Local energies of the spin-(½, 1) XYZ bond-alternating chain

Each cell n ∈ ℤ has spins aₙ and bₙ of lengths ½ and 1 (ħ = 1), and

H = Σₙ [−aˣₙbˣₙ − 0.5 aʸₙbʸₙ − 2 aᶻₙbᶻₙ − 0.75 bˣₙaˣₙ₊₁ − 0.375 bʸₙaʸₙ₊₁ − 1.5 bᶻₙaᶻₙ₊₁].

Bound the ground-state energy per cell, e, by Barta's inequality with Jastrow functions.

Bounds are rounded outwards (lower ones down, upper ones and ⟨H⟩ up), but a fraction's decimal after ≈ is rounded to the nearest. Gaps come from the printed bounds.

No off-diagonal element in the z basis is positive. The ground state is then nonnegative, so for any ψ > 0, e is an average of the local energy Hψ/ψ per cell over configurations, and at least its minimum. For spins of length s and z component m, put ψ = φ Π √binomial(2s, s + m). A step from m to m ± 1 then contributes s ∓ m in place of a square root. A pattern lists the sites in the order a₁, b₁, a₂, … and repeats. In patterns, +, 0 and − are m = 1, 0 and −1.

For φ = 1 the local energy is −2.1875 on ↑+, −0.875 on ↑0, 0.4375 on ↑−, −1.53125 on ↑+↑0 and −1.0625 on ↑+↓−, and a search of all patterns finds nothing lower than −2.1875.

For φ = Πₙ u^((bᶻₙ)²), lowering aᶻₙ and lowering bᶻₙ multiplies φ by u^(−2bᶻₙ + 1); lowering aᶻₙ and raising bᶻₙ, by u^(2bᶻₙ + 1); lowering bᶻₙ and lowering aᶻₙ₊₁, by u^(−2bᶻₙ + 1); lowering bᶻₙ and raising aᶻₙ₊₁, by u^(−2bᶻₙ + 1) (with the values before the move).

pattern | local energy | at u = 11/5
↑+ | −1.75 − 0.4375u⁻¹ | −1.9489
↑0 | −0.875u | −1.9250
↑− | 1.75 − 1.3125u⁻¹ | 1.1534
↑+↑0 | −0.875 − 0.21875u⁻¹ − 0.4375u | −1.9369

Each piece of the local energy depends on at most two consecutive spins, so a configuration is a path through overlapping words, and the lowest is a cycle. The table shows a few, including the lowest from a search of them all, the pattern ↑+, so e ≥ −343/176 ≈ −1.9489.

For φ = Πₙ u^(2 aᶻₙbᶻₙ) v^((bᶻₙ)²) w^(2 bᶻₙaᶻₙ₊₁), lowering aᶻₙ and lowering bᶻₙ multiplies φ by u^(−2bᶻₙ + 1) v^(−2bᶻₙ + 1) w^(−2bᶻₙ₋₁ − 2aᶻₙ₊₁); lowering aᶻₙ and raising bᶻₙ, by u^(−2bᶻₙ − 1) v^(2bᶻₙ + 1) w^(−2bᶻₙ₋₁ + 2aᶻₙ₊₁); lowering bᶻₙ and lowering aᶻₙ₊₁, by u^(−2aᶻₙ − 2bᶻₙ₊₁) v^(−2bᶻₙ + 1) w^(−2bᶻₙ + 1); lowering bᶻₙ and raising aᶻₙ₊₁, by u^(−2aᶻₙ + 2bᶻₙ₊₁) v^(−2bᶻₙ + 1) w^(2bᶻₙ − 1).

pattern | local energy | at u = 7/5, v = 2, w = 3/2
↑+ | −1.75 − 0.1875u⁻³v⁻¹w⁻¹ − 0.25u⁻¹v⁻¹w⁻³ | −1.79923
↑0 | −0.46875u⁻¹vw − 0.40625uvw⁻¹ | −1.7628
↑− | 1.75 − 0.75uv⁻¹w³ − 0.5625u³v⁻¹w | −1.1795
↑+↑0 | −0.875 − (3/64)u⁻³vw − 0.21875u⁻¹v⁻¹w⁻¹ − (21/64)u⁻¹vw⁻¹ − 0.0625uvw⁻³ | −1.3427
↑0↑− | 0.875 − 0.1875u⁻¹vw³ − 0.65625uv⁻¹w − (7/64)uvw − (9/64)u³vw⁻¹ | −1.6920

With words of four spins, the search finds no cycle below the pattern ↑+, so e ≥ −1.7993.

For φ = Πₙ u^(2 aᶻₙbᶻₙ) v^((bᶻₙ)²) w^(2 bᶻₙaᶻₙ₊₁) t^(bᶻₙbᶻₙ₊₁), lowering aᶻₙ and lowering bᶻₙ multiplies φ by u^(−2bᶻₙ + 1) v^(−2bᶻₙ + 1) w^(−2bᶻₙ₋₁ − 2aᶻₙ₊₁) t^(−bᶻₙ₋₁ − bᶻₙ₊₁); lowering aᶻₙ and raising bᶻₙ, by u^(−2bᶻₙ − 1) v^(2bᶻₙ + 1) w^(−2bᶻₙ₋₁ + 2aᶻₙ₊₁) t^(bᶻₙ₋₁ + bᶻₙ₊₁); lowering bᶻₙ and lowering aᶻₙ₊₁, by u^(−2aᶻₙ − 2bᶻₙ₊₁) v^(−2bᶻₙ + 1) w^(−2bᶻₙ + 1) t^(−bᶻₙ₋₁ − bᶻₙ₊₁); lowering bᶻₙ and raising aᶻₙ₊₁, by u^(−2aᶻₙ + 2bᶻₙ₊₁) v^(−2bᶻₙ + 1) w^(2bᶻₙ − 1) t^(−bᶻₙ₋₁ − bᶻₙ₊₁).

pattern | local energy | at u = 3/2, v = 3/2, w = 3/2, t = 3/2
↑+ | −1.75 − 0.1875u⁻³v⁻¹w⁻¹t⁻² − 0.25u⁻¹v⁻¹w⁻³t⁻² | −1.77561
↑0 | −0.46875u⁻¹vw − 0.40625uvw⁻¹ | −1.3125
↑− | 1.75 − 0.75uv⁻¹w³t⁻² − 0.5625u³v⁻¹wt⁻² | −0.2188
↑+↑0 | −0.875 − (3/64)u⁻³vwt⁻² − 0.21875u⁻¹v⁻¹w⁻¹ − (21/64)u⁻¹vw⁻¹t² − 0.0625uvw⁻³t⁻² | −1.4644
↑+↓0 | −0.125 − (9/64)u⁻³vw⁻¹t² − 0.40625u⁻¹v⁻¹w − (15/64)u⁻¹vwt⁻² − 0.0625uvw³t² | −1.7137
↑+↑0↓+↓0 | −(9/128)u⁻³vw⁻¹t² − (7/64)u⁻¹v⁻¹w⁻¹ − 0.09375u⁻¹vw⁻³t² − (15/128)u⁻¹vwt⁻² − (21/64)uv⁻¹w − (13/128)uvw⁻¹t⁻² − 0.03125uvw³t² − (3/128)u³vwt² | −1.7142

With words of five spins, the search finds no cycle below the pattern ↑+, so e ≥ −1.7757.

A matrix-product state of bond dimension 16 gives e ≤ −1.765679. Each row below optimizes one factor for every product of z components of its type and of even degree. Distances count places in the order above. The factors printed above were simplified, so a row of the same type can do better. A gap is the distance to −1.765679 as a fraction of |e| ≈ 1.765679.

products | factors | e ≥ | gap | some lowest patterns | ⟨H⟩ in ψ | time
one site | 1 | −1.947 | 10% | ↑+, ↓0 | −0.654 | 0.01 s
pairs, distance ≤ 1 | 3 | −1.795 | 1.7% | ↑+, ↑0, ↓0 | −1.333 | 0.02 s
pairs, distance ≤ 2 | 5 | −1.7714 | 0.32% | ↑+, ↑0↓−, ↑−↓0 | −1.583 | 0.04 s
pairs, distance ≤ 3 | 7 | −1.7693 | 0.21% | ↑+, ↓−, ↑0↑− | −1.618 | 0.08 s
pairs, distance ≤ 4 | 9 | −1.7682 | 0.14% | ↑+, ↓−, ↑0↑− | −1.626 | 0.2 s
degree ≤ 4, distance ≤ 2 | 9 | −1.7685 | 0.16% | ↑+, ↑0, ↓− | −1.652 | 0.07 s
degree ≤ 4, distance ≤ 3 | 19 | −1.7669 | 0.069% | ↑+, ↑0, ↓− | −1.691 | 0.3 s

So local energies and that state give −1.7669 ≤ e ≤ −1.765679. The lower bound comes from the optimized factors of the row “degree ≤ 4, distance ≤ 3”, by a separate certificate that is not printed. For comparison, locally translation-invariant density matrices on six spins give e ≥ −1.765729 (0.3 s), a gap of 0.000050, which is 24 times narrower than the 0.001221 of local energies. Altogether, with those density matrices, −1.765729 ≤ e ≤ −1.765679.